Lehmann's bounds on three ¹Σg⁺ levels of two electrons on charges 1, 1/2 and 1 (line, R = 1.5 bohr)

Two electrons move in the continuum around fixed point charges: X(1), X(2) and X(3) lie on a line in that order, with spacing R, where R = 1.5. In atomic units Ĥ = h₁ + h₂ + 1/r₁₂, with h = −∇²/2 − 1/r_X(1) − (1/2)/r_X(2) − 1/r_X(3). Energies omit the Coulomb energy among the centres, 2·(1/2)/1.5 + 1/3 = 1. The point group is D∞h, of whose rotations about the z axis only multiples of 45° are used to sort the states. In the sector ¹Σg⁺ (totally symmetric), the levels are E₀ ≤ E₁ ≤ …, with each multiplet counted once. Enclose the lowest few together.

Energy bounds are rounded outwards (lower ones and ρ down, upper ones up), and certified gaps are rounded up. Heights above E₀ and their percentages come from the printed bounds.

The states of h below −0.148 are counted by the eigenvalues above 1 of its Birman–Schwinger kernel. Expanding that in 1518 Sturmians, with a bound on the rest, shows that eigenvalue number 31 is at most 0.978, so there are only 30: 6×σg + 4×σu + 4×πu + 2×πg + 2×δg + δu + φu. Gaussian orbitals |i⟩ approximate those, and 2×σg + πg + σu + πu more allow for correlation. Bounds on their residuals prove h ≥ Σ eᵢ|i⟩⟨i| − 0.148(1 − P), where P projects on all 37. These are the main ones used below, with their radius about the centre of charge, their mean inverse distance from each kind of centre (which shows where they sit) and their e:

orbital | √⟨r²⟩ | ⟨1/r_X(1)⟩ | ⟨1/r_X(2)⟩ | e
1σg | 1.65 | 0.72 | 0.87 | −1.3025
1σu | 2.13 | 0.77 | 0.57 | −0.9769
2σg | 3.91 | 0.35 | 0.44 | −0.4949
3σg | 3.7 | 0.39 | 0.35 | −0.4223
4σg | 7.7 | 0.18 | 0.22 | −0.2534
5σg | 7.9 | 0.20 | 0.18 | −0.2244
6σg | 13 | 0.11 | 0.13 | −0.1538

Without repulsion a configuration has its bare energy, the sum of its e. A state with an electron outside P is only known to lie above −1.3025 − 0.148 = −1.4505, a ceiling on every bound from these orbitals. Bazley's projection restores part of the repulsion: by Cauchy–Schwarz, 1/r₁₂ is at least the operator that is (Q r₁₂ Q)⁻¹ on a set Q of configurations and 0 elsewhere, so that replacement lowers every level.

Alone in Q, a configuration is lifted by 1/⟨r₁₂⟩, which is less than its true ⟨1/r₁₂⟩, while the others stay at their bare energies. The lowest few are:

sector | configuration | bare | ⟨r₁₂⟩ | bare + 1/⟨r₁₂⟩ | ⟨1/r₁₂⟩
¹Σg⁺ | (1σg)² | −1.3025 − 1.3025 = −2.6050 | 2.119 | −2.13 | 0.622
¹Σg⁺ | (1σu)² | −0.9769 − 0.9769 = −1.9538 | 2.692 | −1.58 | 0.544
¹Σg⁺ | 1σg 2σg | −1.3025 − 0.4949 = −1.7974 | 3.828 | −1.54 | 0.386
¹Σg⁺ | 1σg 3σg | −1.3025 − 0.4223 = −1.7248 | 3.728 | −1.46 | 0.363
¹Σg⁺ | 1σg 4σg | −1.3025 − 0.2534 = −1.5559 | 7.368 | −1.42 | 0.194
¹Σg⁺ | 1σg 5σg | −1.3025 − 0.2244 = −1.5269 | 7.533 | −1.39 | 0.183
¹Σg⁺ | 1σg 6σg | −1.3025 − 0.1538 = −1.4563 | 12.14 | −1.37 | 0.118

That projection supplies a ρ ≤ Eₙ. Take the lowest n Ritz functions ψ of K correlated Gaussians, with upper bounds λ and residuals r = (Ĥ − λ)ψ. If their matrix of (Ĥ − x)(Ĥ − ρ) has k negative eigenvalues, then at least k levels lie between x and ρ, so Eₙ₋ₖ > x. That is Lehmann's bound. Even with half its kinetic energy, h is certified to stay above −1.81. So with T the electrons' kinetic energy and any s > 0, Ĥ + c ≥ (T + s)/2 for c = 3.62 + s/2. Dividing the product by Ĥ + c gives a weighted bound, in which (ρ + c)μ takes the place of ‖r‖² when x is near λ, for a certified μ ≥ 2⟨r|(T + s)⁻¹|r⟩. For comparison, "one by one" estimates the gap from applying that to single functions from the top down, each taking as its ρ the better of the result for the level above and Bazley's bound on it.

¹Σg⁺ has 8·9/2 (σg⊗σg) + 5·6/2 (σu⊗σu) + 5·6/2 (πu⊗πu) + 3·4/2 (πg⊗πg) + 2·3/2 (δg⊗δg) + 1·2/2 (δu⊗δu) + 1·2/2 (φu⊗φu) = 77 configurations. With Q made from the lowest orbitals:

orbitals | size of Q | E₀ ≥ | E₁ ≥ | E₂ ≥ | E₃ ≥
1 | 1 | −2.1331 | −1.9538 | −1.7974 | −1.7248
2 | 2 | −2.1244 | −1.7974 | −1.7248 | −1.5559
4 | 3 | −2.1211 | −1.7974 | −1.7248 | −1.5559
5 | 5 | −2.1120 | −1.7248 | −1.5559 | −1.5496
7 | 10 | −2.1111 | −1.5559 | −1.5467 | −1.5269
13 | 14 | −2.1098 | −1.5559 | −1.5459 | −1.5269
17 | 30 | −2.1075 | −1.5427 | −1.5237 | −1.4563
30 | 49 | −2.1062 | −1.5419 | −1.5232 | ceiling
33 | 59 | −2.1050 | −1.5355 | −1.5231 | ceiling
37 | 77 | −2.0908 | −1.5262 | −1.5158 | ceiling

Take n = 3, ρ = −1.451, s = 1 and c = 4.12. In brackets is each Ritz value's gap to its weighted lower bound, with both rounded outwards:

K | λ₀ | λ₁ | λ₂ | seconds
12 | −2.068 (0.572) | −1.509 (0.671) | −1.485 (0.545) | 0.2
24 | −2.075 (0.027) | −1.5171 (0.3940) | −1.500 (0.195) | 0.5
48 | −2.0780 (0.0040) | −1.5195 (0.0602) | −1.504 (0.047) | 1.4
96 | −2.07835 (0.00049) | −1.5199 (0.0056) | −1.5048 (0.0094) | 4.5
192 | −2.078394 (0.000046) | −1.52003 (0.00048) | −1.50488 (0.00094) | 18
384 | −2.0783980 (0.0000059) | −1.520041 (0.000065) | −1.50489 (0.00014) | 73

At K = 384, the certified gaps compare with the estimates from the matrix's diagonal alone:

level | ‖r‖²/(ρ − λ) | unweighted gap | μ(ρ + c)/(ρ − λ) | weighted gap | one by one
E₀ | 0.00642/0.6273980 ≈ 0.010 | 0.011 | 1.35×10⁻⁶·2.669/0.6273980 ≈ 5.7×10⁻⁶ | 0.0000059 | 6.3×10⁻⁶
E₁ | 0.00858/0.069041 ≈ 0.12 | 0.16 | 1.66×10⁻⁶·2.669/0.069041 ≈ 6.4×10⁻⁵ | 0.000065 | 0.00029
E₂ | 0.00878/0.05389 ≈ 0.16 | 0.13 | 2.65×10⁻⁶·2.669/0.05389 ≈ 0.00013 | 0.00014 | 0.00013

level | leading configurations (uncertified) | best enclosure | height above E₀
E₀ | (1σg)² 90%, (1σu)² 5% | [−2.0784039, −2.0783980] | —
E₁ | 1σg 3σg 36%, (1σu)² 25% | [−1.520106, −1.520041] | [0.5582920, 0.5583629] (±0.0063%)
E₂ | 1σg 2σg 37%, (1σu)² 31% | [−1.50503, −1.50489] | [0.5733680, 0.5735139] (±0.013%)